Seven quantum particles joined as a network of 12 bonds: bounds from springs

Seven distinguishable particles of mass 1 move in the two-dimensional continuum at zero total momentum. They are bonded along 14, 15, 16, 23, 25, 26, 34, 35, 37, 45, 47, 57, and H = Σpᵢ²/2mᵢ + Σ_bonds v(r), with ħ = 1. Bound the ground-state energy E for v = −1/r and v = r.

Bounds are rounded outwards (lower ones down, upper ones up), and the constants in their formulas in the safe direction. Percentages come from the printed numbers.

If the kinetic energy is at least Σap², with each p conjugate to its bond, then E is at least the sum of the lowest levels e(a) of ap² + v. The naive split divides each particle's 1/2m equally among its bonds. Any springs kr²/2 on the bonds give a split that wastes nothing: if their ground state has ⟨r²⟩ = D on a bond, then a = kD²/2 and p = Σₗ⟨rₗ·r⟩pₗ/⟨r²⟩ (optimized Hall–Post). In the tables D, a and e are rounded down in turn, and sums count each bond of a row. For k = 1 the normal modes' z = ω² solve (z² − 8z + 14)(z⁴ − 16z³ + 90z² − 206z + 154) = 0, and are 1.45, 2.59, 3.56, 4.83, 5.41, 6.15, so Σω = ΣD ≈ 11.7.
bonds | naive a | D | a
14, 23 | 1/6 + 1/8 = 7/24 | 1.000758 | 0.500758
15, 25 | 1/6 + 1/10 = 4/15 | 0.963202 | 0.463879
16, 26 | 1/6 + 1/4 = 5/12 | 1.137619 | 0.647088
34 | 1/8 + 1/8 = 1/4 | 0.915800 | 0.419344
35, 45 | 1/8 + 1/10 = 9/40 | 0.865240 | 0.374320
37, 47 | 1/8 + 1/6 = 7/24 | 0.961491 | 0.462232
57 | 1/10 + 1/6 = 4/15 | 0.934181 | 0.436347

For v = −1/r, scaling gives e(a) = −1/a. The best springs obey k ∝ 1/D^(3/2), solved by iteration (0.06 s) and rounded.
bond | naive e | e at k = 1 | tuned k | D | a | e
14 (×2) | −3.429 | −1.997 | 0.67 | 1.1998 | 0.4822 | −2.074
15 (×2) | −3.750 | −2.156 | 0.71 | 1.1573 | 0.4754 | −2.104
16 (×2) | −2.400 | −1.546 | 0.39 | 1.7192 | 0.5763 | −1.736
34 | −4.000 | −2.385 | 0.91 | 0.9807 | 0.4376 | −2.286
35 (×2) | −4.445 | −2.672 | 1 | 0.9200 | 0.4232 | −2.363
37 (×2) | −3.429 | −2.164 | 0.83 | 1.0438 | 0.4521 | −2.212
57 | −3.750 | −2.292 | 0.87 | 1.0066 | 0.4407 | −2.270
Summing over bonds gives E ≥ −42.656 (naive), −25.747 (k = 1) and −25.534 (tuned k). Parabolas α + 1.65 kr²/2 that touch v lie above it, so envelope theory gives Σα + Σω ≤ −19.140 + 9.934 × √1.65, and E ≤ −6.379. A Gaussian with variances sD has ⟨H⟩ ≤ 2.4834/s − 14.111/√s, so E ≤ −20.045 at s = 0.124. Write it as exp(−ρ²/4s). Any function of this hyperradius ρ sees at most −0.82780∇² − 45.750/ρ in 12 dimensions, the operator that reproduces those terms, so E ≤ −20.896.
Thus −25.534 ≤ E ≤ −20.896. Relative to the best upper bound, the three splits fall short by 104%, 23% and 22%, and the envelope misses by 69%. Tuning the springs closes 4% of the gap left at k = 1.

For v = r, scaling gives e(a) ≥ 1.73721 a^(1/3). The best springs obey k ∝ 1/√D, solved by iteration (0.07 s) and rounded.
bond | naive e | e at k = 1 | tuned k | D | a | e
14 (×2) | 1.152 | 1.37952 | 0.92 | 1.038328 | 0.495937 | 1.37507
15 (×2) | 1.118 | 1.34478 | 0.94 | 0.997324 | 0.467487 | 1.34826
16 (×2) | 1.297 | 1.50258 | 0.85 | 1.222853 | 0.635532 | 1.49359
34 | 1.094 | 1.30029 | 0.97 | 0.933868 | 0.422973 | 1.30403
35 (×2) | 1.056 | 1.25198 | 1 | 0.878634 | 0.385998 | 1.26487
37 (×2) | 1.152 | 1.34319 | 0.94 | 0.986440 | 0.457340 | 1.33843
57 | 1.118 | 1.31763 | 0.96 | 0.954507 | 0.437320 | 1.31861
Summing over bonds gives E ≥ 13.762 (naive), 16.26202 (k = 1) and 16.26308 (tuned k). Parabolas α + 1.09 kr²/2 that touch v lie above it, so envelope theory gives Σα + Σω ≤ 5.897 + 11.299 × √1.09, and E ≤ 17.694. A Gaussian with variances sD has ⟨H⟩ ≤ 2.8246/s + 15.105 √s, so E ≤ 16.325 at s = 0.519. Functions of its hyperradius see at most −0.94154∇² + 4.4522 ρ in 12 dimensions, so E ≤ 16.310.
Thus 16.26308 ≤ E ≤ 16.310. Relative to the best upper bound, the three splits fall short by 16%, 0.29% and 0.29%, and the envelope misses by 8.5%. Tuning the springs closes 2% of the gap left at k = 1.